Exact dimer ground states of a spin-(½, ½, 1, 1) chain with two dimers per cell

Each cell n ∈ ℤ has spins aₙ, bₙ, cₙ and dₙ of lengths ½, ½, 1 and 1 (ħ = 1), in that order. With Tₙ = aₙ + bₙ and Uₙ = cₙ + dₙ,

H = D + λV, D = Σₙ [0.5 Tₙ² + 0.5 Uₙ²], V = Σₙ [cₙ·Tₙ + 2 aₙ·Uₙ + 2 bₙ₊₁·Uₙ].

Singlets on these dimers have energy 0. Bracket the range −λ₋ ≤ λ ≤ λ₊ in which no state is lower.

Bounds are rounded outwards (lower ones down, upper ones up). Percentages come from the printed bounds.

If C is a spin, or a sum of spins, outside a dimer of total spin T, and has length at most ℓ, then −r T²/2 ≤ C·T ≤ ℓ T²/2, with r = 1 for ℓ = ½ and ℓ + 1 otherwise, the triplet being the worst case. H ≥ 0 as long as each dimer's term in D pays for its terms in λV.

For λ > 0, the terms of V, grouped by dimer, obey cₙ·Tₙ ≥ −2 Tₙ²/2 and 2 (aₙ + bₙ₊₁)·Uₙ ≥ −4 Uₙ²/2, so λ₊ ≥ 1/4. H is also the sum of the translates of

0.375 T₁² + 0.125 T₂² + 0.5 U₁² + λ[c₁·T₁ + 2 a₁·U₁ + 2 b₂·U₁],

which on a₁…b₂ first turns negative at |λ| = 0.3608 for total spin 0, 0.3492 for 1, 0.5435 for 2 and 1.7906 for 3 (and no sooner for any other), so λ₊ ≥ 0.349.

Any state with ⟨λV⟩ < 0 wins once |λ| > ⟨D⟩/|⟨V⟩|. Trial states that gained little or nothing are left out. As a product state that repeats every two cells, couple c₁ with a₁ to total spin ½, pointing up, so that ⟨a₁·c₁⟩ = −1, ⟨cᶻ₁⟩ = 2/3 and ⟨aᶻ₁⟩ = −1/6; likewise d₁ with b₂, pointing down; likewise c₂ with a₂, pointing down; likewise d₂ with b₃, pointing up. Per cell this has ⟨D⟩ = 7/3 and ⟨V⟩ = −14/3, so λ₊ ≤ 1/2. The best state of a finite run, with singlets elsewhere, gives λ₊ ≤ 0.4510 on a₁…b₂ (total spin 1), 0.4224 on a₁…d₂ (1) and 0.3992 on a₁…b₃ (0). Matrix-product states of bond dimension χ give λ₊ ≤ 1.4702/3.9550 ≤ 0.3718 (χ = 4), 1.5321/4.3060 ≤ 0.3559 (χ = 8) and 1.5037/4.2299 ≤ 0.3555 (χ = 16). Sharing each term among its copies in a cluster, equally or optimally, gives these lower bounds on λ₊:

best cluster tried of each length | equal shares | optimized | short of 0.3555 by | time
a₁…b₂ | 0.336 | 0.3492 | 1.8% | 0.02 s
a₁…c₂ | 0.3490 | 0.3509 | 1.3% | 0.04 s
a₁…d₂ | 0.309 | 0.3518 | 1.0% | 0.1 s
c₁…c₃ | 0.293 | 0.3525 | 0.84% | 1 s
a₁…b₃ | 0.340 | 0.3538 | 0.48% | 3 s

So 0.3538 ≤ λ₊ ≤ 0.3555. The lower bound comes from the row a₁…b₃, and the upper from the state with χ = 16, by separate certificates that are not printed.

For λ < 0, the terms of −V, grouped by dimer, obey −cₙ·Tₙ ≥ −Tₙ²/2 and −2 (aₙ + bₙ₊₁)·Uₙ ≥ −2 Uₙ²/2, so λ₋ ≥ 1/2. H is also the sum of the translates of

0.5 T₂² + 0.29 U₁² + 0.21 U₂² + λ[c₂·T₂ + 2 a₂·U₂ + 2 b₂·U₁],

which on c₁…d₂ first turns negative at |λ| = 0.6518 for total spin 0, 0.61595 for 1, 0.6468 for 2 and 0.6803 for 3 (and no sooner for any other), so λ₋ ≥ 0.615.

As a product state that repeats every cell, point a₁, b₁, c₁, d₁ up. Per cell this has ⟨D⟩ = 4 and ⟨V⟩ = 5, so λ₋ ≤ 4/5. Finite runs give λ₋ ≤ 0.7250 on a₁…b₂ (total spin 1), 0.6955 on a₁…d₂ (1) and 0.6666 on a₁…b₃ (1). Matrix-product states give λ₋ ≤ 1.2405/1.9120 ≤ 0.6488 (χ = 8), 1.0615/1.6569 ≤ 0.6407 (χ = 16) and 1.0870/1.6994 ≤ 0.6397 (χ = 32). The shares printed above for c₁…d₂ are rounded, so its optimized bound below is higher. Clusters give these lower bounds on λ₋:

best cluster tried of each length | equal shares | optimized | short of 0.6397 by | time
c₁…d₂ | 0.603 | 0.618 | 3.4% | 0.04 s
b₁…d₂ | 0.603 | 0.618 | 3.4% | 0.06 s
c₁…b₃ | 0.447 | 0.626 | 2.1% | 0.2 s
c₁…c₃ | 0.475 | 0.627 | 2.0% | 1 s
a₁…b₃ | 0.586 | 0.6300 | 1.5% | 4 s

So 0.63 ≤ λ₋ ≤ 0.6397. The lower bound comes from the row a₁…b₃, and the upper from the state with χ = 32, by separate certificates that are not printed.